Onsager's bound for 80 line charges in a round harmonic trap

80 classical line charges (or point vortices) move in a plane: 50 of kind A (charge q = 1) and 30 of kind B (charge q = 2). A pair at distance r has the energy −qq′ ln r, and the trap gives each particle qρ²/2, where ρ is its distance from the centre. Enclose the lowest energy E₀.

Bounds are rounded outwards (lower ones down, upper ones up). Gaps come from the printed bounds.

Onsager's idea is to smear each charge over a disc of radius a. By Newton's theorem that can only lower the repulsions, and it adds the self-energy q²(1/8 − ½ ln a). The result is a charged fluid, whose energy is convex in its density, so it can't lie below the fluid's equilibrium.

The fluid. A layer that encloses the charge y balances at ρ² = y, and adds (y/2)(1 − ln y) per unit charge, whose integral is y²(3/8 − ¼ ln y). Here y runs from 0 to 110, so ρ runs from 0 to 10.4881 and the energy is −9681.453.

Smearing also raises a particle's trap energy by (1/4)qa². The two costs are least at a² = q, when the disc has the fluid's density, and then total q²(3/8 − ½ ln a). The table uses the unrounded a.
kind | a | cost each | cost in all
A | 1 | 0.375 | 18.750
B | 1.4142 | 0.80685 | 24.206
Subtracting 42.956 gives E₀ ≥ −9724.409.

The best of 300 numerical descents gives −9724.409 ≤ E₀ ≤ −9723.928. Its particles lie at these ρ:
kind | fluid | crystal | 2a | median distance to the nearest particle of any kind
A | 0.00–10.49 | 50 at 1.63–9.74 | 2.00 | 1.78
B | 0.00–10.49 | 30 at 1.17–9.33 | 2.83 | 2.19

Overlapping discs account for 13.1% of the gap (uncertified, from unrounded values): 50 AA pairs within 2.00, the closest at 1.71 (4.2%); 90 AB pairs within 2.41, the closest at 2.10 (5.5%) and 29 BB pairs within 2.83, the closest at 2.50 (3.4%). The rest is the smeared crystal's energy above the fluid's. Relative to Σq² = 170, the gap is 0.28%. Other shapes, each at its best size, do no better:
smearing | lower bound | gap
hollow rings | −9732.62 | 5.1%
Gaussian clouds | −9727.70 | 2.2%
discs of one radius, 1.243 | −9726.71 | 1.6%